Spectral gap of a quantum graph with 13 vertices and 20 wires

The wires are AH, BF, DG, EF of length 1; AF, BC, BD, BE, CL, DH, EH, GJ, JK, KM of length 2; AB, CG, EI, FK, GI, IJ of length 4. The Hamiltonian is −d²/dx², with ψ continuous and outgoing slopes that add up to zero at each vertex, so λ₁ = 0. Bound the gap λ₂. How far does it fall when a wire is cut at its midpoint?

Bounds are rounded outwards (lower ones down, upper ones up). Percentages and ratios come from the printed bounds.

Cutting CL or KM disconnects the graph, so rearrangement compares it only with an interval of the same length 48 (Nicaise): λ₂ ≥ π²/2304 ≥ 0.00428.

From above, take ψ linear on each wire, with A = −4, B = −4, C = −6, D = −2, E = −3, F = −3, G = 1, H = −4, I = 5, J = 7, K = 9, L = −8, M = 11.

wire | ℓ | ∫ψ′² | ∫ψ | ∫ψ²
AB | 4 | 0 | −16 | 64
AF | 2 | 1/2 | −7 | 74/3
AH | 1 | 0 | −4 | 16
BC | 2 | 2 | −10 | 152/3
BD | 2 | 2 | −6 | 56/3
BE | 2 | 1/2 | −7 | 74/3
BF | 1 | 1 | −7/2 | 37/3
CG | 4 | 49/4 | −10 | 124/3
CL | 2 | 2 | −14 | 296/3
DG | 1 | 9 | −1/2 | 1
DH | 2 | 2 | −6 | 56/3
EF | 1 | 0 | −3 | 9
EH | 2 | 1/2 | −7 | 74/3
EI | 4 | 16 | 4 | 76/3
FK | 4 | 36 | 12 | 84
GI | 4 | 4 | 12 | 124/3
GJ | 2 | 18 | 8 | 38
IJ | 4 | 1 | 24 | 436/3
JK | 2 | 2 | 16 | 386/3
KM | 2 | 2 | 20 | 602/3
all | 48 | 443/4 | 2 | 3203/3

With its mean removed, λ₂ ≤ (443/4)/(3203/3 − 2²/48) = 1329/12811 ≤ 0.1038.

On all such functions, ∫ψ′² − 0.102∫ψ² has the diagonal (1.512, 2.376, 0.978, 1.83, 1.944, 2.478, 1.626, 1.83, 0.342, 0.978, 0.978, 0.432, 0.432) and the off-diagonals −1.017 for ℓ = 1, −0.534 for ℓ = 2 and −0.318 for ℓ = 4. Of its pivots 1.51, 2.31, 0.855, 1.69, 1.79, 0.600, 0.580, −3.37, 0.431, 0.573, 0.777, 0.135, 0.0048, one is negative, so these functions' gap exceeds 0.102. The rest of a general ψ vanishes at the vertices, adds its energy without a cross term, and costs at least π²/16. By Cauchy–Schwarz, 1/λ₂ ≤ 1/0.102 + 16/π², so λ₂ ≥ 0.08752. Dividing the wires into equal elements, the same two arguments give:

length | nodes | lower | upper | width/upper | time
1 | 41 | 0.09599 | 0.09694 | 0.98% | 3 ms
1/2 | 89 | 0.09612 | 0.09636 | 0.25% | 8 ms
1/4 | 185 | 0.096156 | 0.096215 | 0.061% | 30 ms
1/8 | 377 | 0.096163 | 0.096179 | 0.017% | 0.1 s

On a wire of length ℓ, a solution of energy k² is fixed by its end values, which allows an exact count. The number of levels below k² is Σ⌊kℓ/π⌋ plus the number of negative Gaussian pivots of the vertex matrix with diagonal Σ cot kℓ and off-diagonals −1/sin kℓ.

Here every kℓ is below π, so only the pivots count.

k | pivots, A to M | count
0.3101 | 4.86, 7.43, 2.75, 5.47, 5.77, 1.91, 1.78, −11.7, 1.33, 1.74, 2.50, 0.412, 0.00016 | 1
0.31011 | 4.86, 7.43, 2.74, 5.46, 5.77, 1.91, 1.78, −11.7, 1.32, 1.74, 2.50, 0.412, −5.5×10⁻⁵ | 2

The count alone gives 0.0961620 ≤ λ₂ ≤ 0.0961683, and its lower bound is 22 times the first one. The elements' best lower bound is sharper, so in all 0.096163 ≤ λ₂ ≤ 0.0961683.

A cut only removes a constraint, so it cannot raise λ₂. The same count is repeated for each wire that lies on a loop.

cut | trial ψ at its vertices | new λ₂ ≥ | new λ₂ ≤ | change of midpoint
FK | −3, 9 | 0.047331 | 0.047332 | −51%
EI | −3, 5 | 0.059706 | 0.059707 | −38%
CG | −6, 1 | 0.066326 | 0.066327 | −31%
GJ | 1, 7 | 0.057804 | 0.057805 | −40%
GI | 1, 5 | 0.079675 | 0.079676 | −17%
DG | −2, 1 | 0.060778 | 0.060779 | −37%
BC | −4, −6 | 0.048119 | 0.048120 | −50%
BD | −4, −2 | 0.089789 | 0.089790 | −6.6%
DH | −2, −4 | 0.089132 | 0.089134 | −7.3%
IJ | 5, 7 | 0.081211 | 0.081213 | −16%
JK | 7, 9 | 0.047670 | 0.047671 | −50%
AF | −4, −3 | 0.092792 | 0.092793 | −3.5%
BE | −4, −3 | 0.094336 | 0.094337 | −1.9%
BF | −4, −3 | 0.089416 | 0.089417 | −7.0%
EH | −3, −4 | 0.094935 | 0.094937 | −1.3%
AB | −4, −4 | 0.096140 | 0.096141 | −0.03%
AH | −4, −4 | 0.094114 | 0.094115 | −2.1%
EF | −3, −3 | 0.096135 | 0.096136 | −0.03%

Among these, the largest fall is 51%, for FK.